Positive kernels for the spin-3/2 chain with Ising couplings (1/3)^(r − 1) and a transverse field

Each site n ∈ ℤ has a spin Sₙ of length 3/2 (ħ = 1), and

H = Σₙ Σᵣ J(r) SˣₙSˣₙ₊ᵣ + Σₙ [−2.25 Sᶻₙ],

with J(r) = (1/3)^(r − 1) for every r ≥ 1. Bound the ground-state energy per site, e, with no cut-off on the range.

Bounds are rounded outwards (lower ones down, upper ones up), and each term of a lower bound is rounded down. Gaps and percentages come from the printed numbers.

For a block of ℓ adjacent spins with total spin T, let Q(ℓ) = (Tˣ)² ≥ 0. Summed over positions, it holds each pair at distance r < ℓ with weight 2(ℓ − r), and each (Sˣₙ)² with weight ℓ. Since J = 1, 1/3, 1/9, 1/27, 1/81, 1/243, … is convex, the numbers a(ℓ) = [J(ℓ − 1) − 2J(ℓ) + J(ℓ + 1)]/2 are positive: a(4) = 2/81, a(5) = 2/243, a(6) = 2/729, a(7) = 2/2187, …. Per site, the sum of a(ℓ)Q(ℓ) over ℓ ≥ 4 is ½G(0) (Sˣₙ)² + Σᵣ G(r) SˣₙSˣₙ₊ᵣ, where G equals J for r ≥ 3 and continues inwards along a straight line, G(2) = 5/27, G(1) = 7/27 and G(0) = 1/3. G is called a positive kernel because this operator is nonnegative. Odd blocks have half-integer spin and Q ≥ 1/4, so it is even at least (1/4)[a(5) + a(7) + …] ≥ 0.0023.

Taking that operator out of H leaves J − G = 20/27 at r = 1 and 4/27 at r = 2, the short-range terms, and the self-energy −(1/6) (Sˣₙ)². This is the sum of the translates of

K = (10/27) (Sˣ₁Sˣ₂ + Sˣ₂Sˣ₃) + (4/27) Sˣ₁Sˣ₃ − (3/4) (Sᶻ₁ + Sᶻ₂ + Sᶻ₃) − (1/18) [(Sˣ₁)² + (Sˣ₂)² + (Sˣ₃)²],

and so at least K's lowest level per site. The sectors of K begin at −3.6413 for even parity of the number of steps down from all spins up and −3.329 for odd. So e ≥ −3.6413 + 0.0023 = −3.639.

A matrix-product state of bond dimension 16, with blocks of over 49 spins bounded piecewise by Cauchy–Schwarz, gives e ≤ −3.505. It has ⟨Q(4)⟩ = 2.08, ⟨Q(5)⟩ = 2.49, ⟨Q(6)⟩ = 2.90, ⟨Q(7)⟩ = 3.31 and ⟨Q(12)⟩ = 5.34. Its Σ a(ℓ)[⟨Q(ℓ)⟩ − min Q(ℓ)] over 4 ≤ ℓ ≤ 49 is 0.082, which is 61% of the gap from −3.505 down to −3.639.

Below, couplings that fit in a cluster are bounded by minimizing over density matrices with equal left and right marginals. The longer ones are each set to their least value, −2.25 J(r), or absorbed in a kernel that equals J at those distances. It is the straight line, or an optimized one that may hold any squares of weighted sums of 25 adjacent spins and reweight the odd blocks. A gap is the distance to −3.505 as a fraction of |e| ≈ 3.505.

spins | ΣJ beyond the cluster | bond by bond | gap | straight line | gap | optimized | gap | its time
3 | 0.17 | −3.933 | 12% | −3.604 | 2.8% | −3.593 | 2.5% | 0.1 s
4 | 0.056 | −3.652 | 4.2% | −3.544 | 1.1% | −3.539 | 0.97% | 2 s

Altogether −3.539 ≤ e ≤ −3.505. The lower bound comes from the table's optimized entry for four spins, by a separate certificate that is not printed. On four spins the optimized kernel leaves a gap of 0.034, 4.3 times smaller than the 0.147 from bounding far bonds one by one. The kernels there, and the uncertified means of SˣₙSˣₙ₊ᵣ, are:

r | J | straight-line G | optimized G | mean with the optimized G | in the trial state
0 | – | 0.136 | 0.095 | – | –
1 | 1.0 | 0.111 | 0.070 | −0.303 | −0.300
2 | 0.33 | 0.086 | 0.047 | 0.104 | 0.059
3 | 0.11 | 0.062 | 0.050 | −0.303 | −0.021